Bounds on the charge gap of an acyclic C₁₁H₁₃ radical in the Hubbard model

The molecule is C₁₁H₁₃, with the SMILES [CH2]C(=C)C(=C)C(=C)C=CC=C. Its 11 carbons, numbered in that order, have one π orbital each, and the 10 bonds are 1–2–3, 4–5, 6–7, 8–9–10–11, 2–4, 4–6 and 6–8. The Hamiltonian is H = −t Σ hᵢⱼ + U Σ nᵢ↑nᵢ↓, where hᵢⱼ = Σσ (c†ᵢσ cⱼσ + h.c.) hops along a bond. Here t = 1 and U = 1.5, so energies are in units of t.

E(N) is the lowest energy of this finite lattice model with N π electrons and any spin. We bound Δ = E(12) + E(10) − 2E(11), the model's ionization energy less its electron affinity.

Bounds are rounded outwards (lower ones down, upper ones up). Differences and percentages come from the printed numbers.

The Hückel levels are ±2.1796, ±1.6958, ±1.3023, ±0.7126, ±0.4123 and 0, so 11 free electrons leave an open shell, with one in the orbital at 0. Atom by atom, the frontier orbital is (0.71, 0, −0.71, 0, 0, 0, 0, 0, 0, 0, 0) at 0. The graph is bipartite, so particle–hole symmetry gives E(12) = E(10) + 1.5.

energy | N = 10 | N = 11 | N = 12 | second difference
free electrons | −12.6052 | −12.6052 | −12.6052 | 0.0000
least interaction energy | 0 | 0 | 1.5 | 1.5
best determinant found (upper bounds) | −9.087 | −8.720 | −7.587 | 0.766
Lanczos vector (upper bounds) | −9.584 | −9.216 | −8.084 | 0.764

The Lanczos vectors have spins 0, 1/2 and 0. To prove Δ > 0, lower bounds on E(10) and E(12) must add up to more than 2×(−9.216) = −18.432. For each N we minimize ⟨H⟩ over moments for which ⟨A†B⟩ is a positive semidefinite matrix and ⟨A†(Σnᵢ − N)⟩ = 0, averaging over the symmetry (1↔3), and verify the dual solution in interval arithmetic. For N = 11 every multiplet has a member with total Sᶻ = ½, so that is fixed too. Rung 0 draws A and B from 1, cᵢσ, nᵢ, nᵢ↑nᵢ↓, cᵢ↑cᵢ↓ and the spins Sᵢ, and each later rung adds a family, all together with adjoints, spin-rotated images and i ↔ j.

rung | added | most moments | seconds | E(10) ≥ | E(11) ≥ | E(12) ≥ | Δ ≥ | Δ ≤
0 | – | 387 | 0.9 | −12.606 | −12.606 | −11.106 | −5.280 | 7.544
1 | nᵢ↓cᵢ↑ on the 11 atoms | 524 | 1.3 | −10.094 | −9.519 | −8.594 | −0.256 | 1.370
2 | Sᶻᵢcⱼ↑ + S⁻ᵢcⱼ↓ on the 10 bonds | 974 | 4.5 | −9.810 | −9.321 | −8.310 | 0.312 | 0.974
3 | Sᶻᵢcₖ↑ + S⁻ᵢcₖ↓ on the 12 pairs i, k two bonds apart | 1848 | 20 | −9.708 | −9.262 | −8.208 | 0.516 | 0.856
4 | nᵢcⱼ↑ on the 10 bonds | 2755 | 57 | −9.689 | −9.257 | −8.189 | 0.554 | 0.846
5 | c†ⱼ↓cᵢ↑cᵢ↓ on the 10 bonds | 3870 | 111 | −9.647 | −9.240 | −8.147 | 0.638 | 0.812
6 | c†ᵢσ cⱼσ′ and cᵢσ cⱼσ′ on the 10 bonds | 4335 | 134 | −9.645 | −9.239 | −8.145 | 0.642 | 0.810

Rung 2 is the first to prove Δ > 0. By the last, 11 electrons are favoured over both 10 and 12 for every chemical potential between −9.216 + 9.645 = 0.429 and −8.145 + 9.216 = 1.071. The last brackets on the three energies are 0.061, 0.023 and 0.061 wide, which makes that on Δ 0.168 wide, or 22% of the trial states' |Δ|.

Rung 4 gives these bounds when it is told less about the sector.

rung 4 with | E(10) ≥ | E(11) ≥ | E(12) ≥ | Δ ≥ | Δ ≤
no condition on Sᶻ | −9.689 | −9.262 | −8.189 | 0.554 | 0.856
only ⟨Σnᵢ⟩ = N | −9.689 | −9.262 | −8.189 | 0.554 | 0.856

These are some of the last rung's uncertified moments, with the symmetry-averaged trial states' in brackets.

moment | N = 10 | N = 11 | N = 12
⟨n₁⟩ | 0.736 (0.585) | 1.000 (1.000) | 1.264 (1.415)
⟨n₂⟩ | 0.911 (0.884) | 1.000 (1.000) | 1.089 (1.116)
⟨n₄⟩ | 0.972 (0.994) | 1.000 (1.000) | 1.028 (1.006)
⟨n₅⟩ | 0.926 (0.958) | 1.000 (1.000) | 1.074 (1.042)
⟨n₆⟩ | 0.960 (0.999) | 1.000 (1.000) | 1.040 (1.001)
⟨n₇⟩ | 0.922 (0.997) | 1.000 (1.000) | 1.078 (1.004)
⟨n₈⟩ | 0.956 (1.000) | 1.000 (1.000) | 1.044 (1.000)
Σ⟨nᵢ↑nᵢ↓⟩ | 1.529 (1.665) | 1.874 (1.902) | 2.529 (2.665)

For other values of U rung 3 gives:

U | E(10) | E(11) | E(12) | Δ ≥ | trial Δ | Δ ≤
1 | [−10.511, −10.473] | [−10.248, −10.225] | [−9.511, −9.473] | 0.428 | 0.504 | 0.550
2 | [−9.038, −8.805] | [−8.391, −8.321] | [−7.038, −6.805] | 0.566 | 1.032 | 1.172
4 | [−7.168, −6.711] | [−5.854, −5.719] | [−3.168, −2.711] | 1.102 | 2.016 | 2.286
8 | [−5.380, −4.782] | [−3.397, −3.284] | [2.620, 3.218] | 3.808 | 5.004 | 5.230
16 | [−4.142, −3.532] | [−1.762, −1.712] | [11.858, 12.468] | 11.140 | 12.360 | 12.460